Delsarte–Yudin and Cohn–Woo three-point bounds for 44 axes on ℝP⁹ with the Riesz repulsion 1/r²

N = 44 undirected axes in ℝ¹⁰ act as classical particles. Two at an angle θ have the distance r = sin θ. The energy E sums 1/r² over all 946 pairs, and E₀ is its minimum.

Bounds are rounded outwards (lower ones down, upper ones up). The percentages that pairs and triples leave or close come from the printed bounds.

With t = cos²θ, a pair has f(t) = 1/(1 − t). The zonal polynomials of ℝP⁹ are P₁ = (10t − 1)/9, P₂ = (56t² − 24t + 1)/33, P₃ = (1344t³ − 1120t² + 210t − 5)/429, P₄ = (8448t⁴ − 10752t³ + 4032t² − 448t + 7)/1287, … By the addition theorem, each structure factor S_k = 1 + (1/22) Σ_pairs P_k(t) is a sum of squares. For h = Σ c_k P_k,
E = 968 c₀ − 22 h(1) + Σ_pairs (f − h) + 22 Σ_(k≥1) c_k S_k,
so E₀ ≥ 968 c₀ − 22 h(1) if h ≤ f and c₁, c₂, … ≥ 0.

Where should h touch f? The uniform moments are ⟨t^j⟩ = 1/10, 1/40, … If S₁ to S_m vanished, a particle's 43 partners would have Σ t^j = 44⟨t^j⟩ − 1 = 17/5, 1/10, … up to j = m. Rule m, the Gauss or Radau quadrature for these sums, puts w partners at each root t of a polynomial. As f's derivatives are nonnegative, its Hermite interpolant there is an h ≤ f. Each has c_k ≥ 0, and proves E₀ ≥ 22 Σ w f. The last column is the rule's own 1 + Σ w P_(m+1)(t), which no real configuration can make negative. All entries are calculated from the unrounded t and w.
m | polynomial | t (w) | f(t) | lower bound | S_(m+1)
1 | 215t − 17 | 0.079 (43) | 1.086 | 1027.22 | 0.29
At m = 2 the rule needs w = −73 at t = 0. Rule 1 has S₃ = 1.5, S₄ = 0.73, S₅ = 1.1, S₆ = 0.98, S₇ = 0.98, and nothing negative up to k = 12, so by duality those degrees add nothing.

The tangent at t = 0.08 is, to 5 decimals,
h = 1.08696 + 1.18147(t − 0.08)
= 0.99244 + 1.18147t
= 1.11059 + 1.06333 P₁.
Here f − h = (t − 0.08)² f⁽²⁾(ξ)/2 ≥ 0, h(1) = 2.1739 and E₀ ≥ 1027.2.

Rule 1 needs equiangular axes with Σ_z (x·z)(z·y) = (22/5) x·y. Among the 42 triangles on a pair, positive minus negative products of cosines would number (12/5)/√t = 8.535, so 25.2675 would be positive, which isn't an integer. About one particle, each of its partners would see others at azimuthal cosines 0.219 (×25.268), −0.391 (×16.732), so (from the unrounded values) their structure factors on S⁸ would start 0, 0, 0.36, 0.26, 1.66, 1.49.

For three distinct particles x, y, z let u = x·y, v = x·z, p = y·z − uv and q = (1 − u²)(1 − v²). The zonal polynomials of the azimuths about x become Q₀ = 1, Q₁ = p, Q₂ = (9p² − q)/8, Q₃ = (11p³ − 3pq)/8, Q₄ = (143p⁴ − 66p²q + 3q²)/80, Q₅ = (39p⁵ − 26p³q + 3pq²)/16, … Averaged over triples, for i, j of the parity of k, M_k[i, j] = 42⟨u^i v^j Q_k⟩ + ⟨u^(i+j) (1 − u²)^k⟩ is positive semidefinite, by the same addition theorem, and the Gram determinant requires q ≥ p². A semidefinite program adds this up to total degree D, and interval arithmetic verifies its bound (D = 20 lost precision and is left out).
D | moments | nearest shells t (w) with w > 0.06, uncertified | lower bound | seconds
8 | 14 | 0.08 (43) | no gain | 0.2
12 | 33 | 0.08 (43) | no gain | 0.1
16 | 63 | 0.08 (43) | no gain | 0.5

The best of 1000 numerical descents has, numerically, 8 kinds of site, with t from 0.007 to 0.155. Its verified energy gives 1027.22 ≤ E₀ ≤ 1028.41. Random positions average 1081.14, so the correlation energy (the amount that the upper bound saves) is 52.73. Pairs alone leave 2.3% of the correlation energy. Triples close 0% of that at D = 8, 0% at D = 12 and 0% at D = 16, leaving 2.3%.